Grand potential of free fermions on the CdSO₄ net at T = 1

The infinite CdSO₄ net has sites A and B in each cell (r₁,r₂,r₃). The bonds are A–A(0,1,0), A–B, A–B(0,0,−1), B–B(1,0,0) and their translates, where a bare letter means cell 0. Spinless fermions hop with the one-particle matrix h, whose elements are −1 on every bond, at zero chemical potential. With Boltzmann's constant 1, bound W = −T ln 2 − Ω, where Ω is the grand potential per site.

Bounds are rounded outwards (lower ones down, upper ones up), and the gaps between them come from the printed numbers.

Over h's eigenvalues ε, Ω = ⟨ε⟩/2 − T⟨ln 2cosh(ε/2T)⟩. So W is the mean of g(x) = ln cosh((1/2)√x) over the spectrum of x = h². As a sum of T ln(1 + x/ν²) over Matsubara frequencies ν, g has derivatives of alternating sign. The largest absolute row sum of h is 4, so x ≤ 16.

Summing the squares in a row of hᵏ gives the diagonal of h²ᵏ.
h²: 4×1² = 4; h⁴: 4² + 12×1² = 28; h⁶: 4×7² + 6×2² + 24×1² = 244; h⁸: 28² + 2×12² + 8×11² + 2×10² + 4×4² + 4×3² + 18×2² + 32×1² = 2444.

For k = 0, 1, …, the moments mₖ = ⟨xᵏ⟩ begin 1, 4, 28, 244, 2444, 26964, 318700, 3960016. The means of (16 − x)xᵏ begin 12, 36, 204, 1460, 12140, 112724.

A Gauss, Radau or Lobatto rule replaces the spectrum by a few weighted nodes with the same moments up to order K, fixing none, one or both ends of x's range as nodes. The others are the roots of a polynomial that is orthogonal under the weight which vanishes at those ends. The rule integrates a Hermite interpolant of g, whose remainder has one sign, so rules with a node at 0 give lower bounds and the others upper bounds.
K = 1: Lobatto gives (3/4) g(0) + (1/4) g(16), so W ≥ 0.331.
   Gauss gives g(4), so W ≤ 0.434.
K = 2: Radau gives (3/7) g(0) + (4/7) g(7), so W ≥ 0.399.
   Radau gives (12/13) g(3) + (1/13) g(16) ≈ 0.310 + 0.102, so W ≤ 0.412.
K = 3: Lobatto gives (6/17) g(0) + (324/527) g(17/3) + (1/31) g(16) ≈ 0 + 0.3600 + 0.0427, so W ≥ 0.4027.
   Gauss, from the roots of x² − 11x + 16, gives 0.69868 g((11 − √57)/2) + 0.30132 g((11 + √57)/2) ≈ 0.14093 + 0.26398, so W ≤ 0.4050.
K = 4: Radau, from the roots of 3x² − 46x + 139, gives (39/139) g(0) + 0.57453 g((23 − 4√7)/3) + 0.1449 g((23 + 4√7)/3) ≈ 0 + 0.25679 + 0.14698, so W ≥ 0.40377.
   Radau, from the roots of 6x² − 53x + 57, gives 0.58908 g((53 − √1441)/12) + 0.39347 g((53 + √1441)/12) + (13/745) g(16) ≈ 0.087835 + 0.293223 + 0.023121, so W ≤ 0.40418.
K = 5: Lobatto, from the roots of 171x² − 2175x + 5390, gives 0.2466 g(0) + 0.520748 g(3.37223) + 0.2223125 g(9.347068) + 0.0103717 g(16) ≈ 0 + 0.1942045 + 0.1959561 + 0.0137425, so W ≥ 0.403903.
   Gauss, from the roots of 39x³ − 747x² + 3446x − 2384, gives 0.475375 g(0.837068) + 0.4448704 g(5.864531) + 0.07975449 g(12.45225) ≈ 0.048096 + 0.268143 + 0.087743, so W ≤ 0.403982.
K = 6: Radau, from the roots of 149x³ − 3467x² + 22566x − 37514, gives 0.2125 g(0) + 0.436255 g(2.55569) + 0.3030 g(7.400) + 0.0482895 g(13.3128) ≈ 0 + 0.1266476 + 0.2214256 + 0.0558652, so W ≥ 0.403938.
   Radau, from the roots of 1329x³ − 21777x² + 84936x − 46294, gives 0.418123 g(0.648653) + 0.4453900 g(5.00259) + 0.1297406 g(10.7348) + 0.006746496 g(16) ≈ 0.033024 + 0.234571 + 0.127421 + 0.008939, so W ≤ 0.403955.

Gaps are relative to the last row's midpoint, W ≈ 0.404.
K | W ≥ | W ≤ | gap/W
6 | 0.403938 | 0.403955 | 0.0042%
7 | 0.4039438 | 0.4039471 | 0.00082%
8 | 0.40394525 | 0.40394594 | 0.00017%
9 | 0.40394550 | 0.40394565 | 3.7×10⁻⁵%
These rules and 14 exact moments took 0.1 s. The high-temperature series begins 1/2 − 7/48 + 61/720 − 10387/161280 ≈ 0.3745. At K = 8, knowing only x ≤ 32 gives W ≤ 0.40394642, and having no ceiling W ≤ 0.40394706, which multiply the gap by 1.7 and 2.6.

The derivatives of ½√x tanh(√x/2T) and of √x alternate too. At K = 9, the first gives the energy −0.6763153 ≤ ⟨H − μN⟩ ≤ −0.6763134 per site, hence for the entropy s = (⟨H − μN⟩ − Ω)/T, 0.4207773 ≤ s ≤ 0.4207795. The second gives −0.885 ≤ Ω ≤ −0.861 at T = 0.